The one-dimensional soft-Coulomb model of [H–He–H–H]²⁺

Three electrons on a continuous line repel by w(r) = 1/√(r² + 1), in atomic units. Fixed nuclei of charges 1, 2, 1 and 1 at x = −2.5, −1, 0.5 and 2.5 attract each with v(x) = −1/√((x + 2.5)² + 1) − 2/√((x + 1)² + 1) − 1/√((x − 0.5)² + 1) − 1/√((x − 2.5)² + 1). E is the lowest doublet, and E′ the lowest quartet. Nuclear repulsion is not included.

Bounds, including those on v, orbital energies and Onsager's cost, are rounded outwards (lower ones down, upper ones up). Gaps and the percentage recovered come from the printed numbers.

Cutting the line at ±10 with Neumann conditions can only lower E, and v ≥ −0.528 outside. With one, two or three electrons out there, their repulsion dropped and the rest bounded as below, the energy is at least −5.217 − 0.528 = −5.745, −2.962 − 2 × 0.528 = −4.018 or −3 × 0.528 = −1.584. So a lower bound for |x| < 10 holds on the whole line, up to −5.745.

At the nuclei, v(−2.5) = −1 − 2/√3.25 − 1/√10 − 1/√26 = −2.622, v(−1) = −1/√3.25 − 2 − 1/√3.25 − 1/√13.25 = −3.384, v(0.5) = −1/√10 − 2/√3.25 − 1 − 1/√5 = −2.873 and v(2.5) = −1/√26 − 2/√13.25 − 1/√5 − 1 = −2.193. Inside the cuts, orbitals 1 to 4 have energies of at least −2.962, −2.331, −1.885, −1.478. Dropping w gives E ≥ −2 × 2.962 − 2.331 = −8.255.

Onsager: w is positive definite, so the three electrons with countercharges 0.6, 1.1, 0.8 and 0.5 at −2.5, −1, 0.5 and 2.5 have energy ≥ 0, self-terms included. In place of their repulsion, v becomes −0.4/√((x + 2.5)² + 1) − 0.9/√((x + 1)² + 1) − 0.2/√((x − 0.5)² + 1) − 0.5/√((x − 2.5)² + 1), at a cost of ½(3 + 0.6² + 1.1² + 0.8² + 0.5²)w(0) + 1.54w(1.5) + 0.4w(2) + 0.48w(3) + 0.55w(3.5) + 0.3w(5) ≤ 4.125. The new levels inside the cuts give E ≥ −2 × 1.099 − 0.763 − 4.125 = −7.086, recovering 71% of w's effect (about 1.65).

A preliminary trial state gives E ≤ −6.6. Bazley's inequality w ≥ P[P(w + c)⁻¹P]⁻¹P − c holds for any projection P and shift c > 0. If P keeps the orbital products with energy under the cutoff −6.6 + 3c, all others stay at or above −6.6, and a finite matrix gives the bound. Projected singly, the pairs in the orbitals (1,1,2), even or odd under exchange, would trade means for harmonic means:
pair | number | ⟨w⟩ | 1/⟨1/(w + 0.2)⟩ − 0.2
(1,1) even | 1 | 0.740 | 0.688
(1,2) odd | 1.5 | 0.576 − 0.107 ≈ 0.469 | 0.432
(1,2) even | 0.5 | 0.576 + 0.107 ≈ 0.683 | 0.617
First order is about −8.255 + 0.740 + 1.5 × 0.469 + 0.5 × 0.683 ≈ −6.470. The cutoff −6 keeps 25 doublets and gives −6.616. The best trial state's main configurations in the first eight orbitals have these uncertified weights.
orbitals | energy | in that matrix's lowest state | in the best trial state
(1,1,2) | −2 × 2.962 − 2.331 = −8.255 | 0.8121 | 0.8046
(1,1,3) | −2 × 2.962 − 1.885 = −7.809 | 0.0828 | 0.0831
(1,1,4) | −2 × 2.962 − 1.478 = −7.402 | 0.0541 | 0.0566
(1,2,3) | −2.962 − 2.331 − 1.885 = −7.178 | 0.0453 | 0.0483
(1,2,4) | −2.962 − 2.331 − 1.478 = −6.771 | 0.0013 | 0.0017
(2,2,3) | −2 × 2.331 − 1.885 = −6.547 | 0.0007 | 0.0010
(1,2,2) | −2.962 − 2 × 2.331 = −7.624 | 0.0014 | 0.0010
all others | – | 0.0023 | 0.0037

Rayleigh–Ritz with walls at ±10 gives upper bounds, and gaps are relative to w's effect, 1.65.
c | cutoff | Neumann states | lower | upper | gap | time
0.2 | −6 | 25 | −6.616 | −6.602 | 0.85% | 40 ms
0.5 | −5.1 | 71 | −6.6088 | −6.6043 | 0.27% | 60 ms
1 | −3.6 | 242 | −6.6065 | −6.6052 | 0.079% | 0.10 s
2 | −0.6 | 1124 | −6.60572 | −6.60555 | 0.010% | 0.95 s
So −6.60572 ≤ E ≤ −6.60555. The trial state has ⟨Σw⟩ ≈ 1.50 and largest natural occupations 1.980, 0.999, 0.018, 0.003, with 0.599, 1.157, 0.777 and 0.467 electrons nearest to x = −2.5, −1, 0.5 and 2.5.

The same method encloses the other state.
state | bound without w (inside the cuts) | main orbitals and weight | lower | upper | minus E
lowest quartet | −7.178 | (1,2,3), 91% | −5.991683 | −5.991648 | [0.613867, 0.614072]

Moving the four nuclei gives:
spacings | nuclear repulsion | that plus E | E′ − E
0.5, 0.5, 1 | 4w(0.5) + 2w(1) + 2w(1.5) + w(2) = 6.5485 | [−1.59942, −1.59904] | [1.30711, 1.30788]
1, 1, 1.5 | 4.8478 | [−2.49503, −2.49444] | [0.90912, 0.90998]
1.5, 1.5, 2 | 3.727801 | [−2.87792, −2.87774] | [0.613867, 0.614072]
2, 2, 2.5 | 2.9887 | [−3.00640, −3.00552] | [0.43009, 0.43123]
3, 3, 3.5 | 2.1128 | [−3.0018, −3.0001] | [0.25513, 0.25718]
So along this path the total has a local minimum between (1.5, 1.5, 2) and (3, 3, 3.5).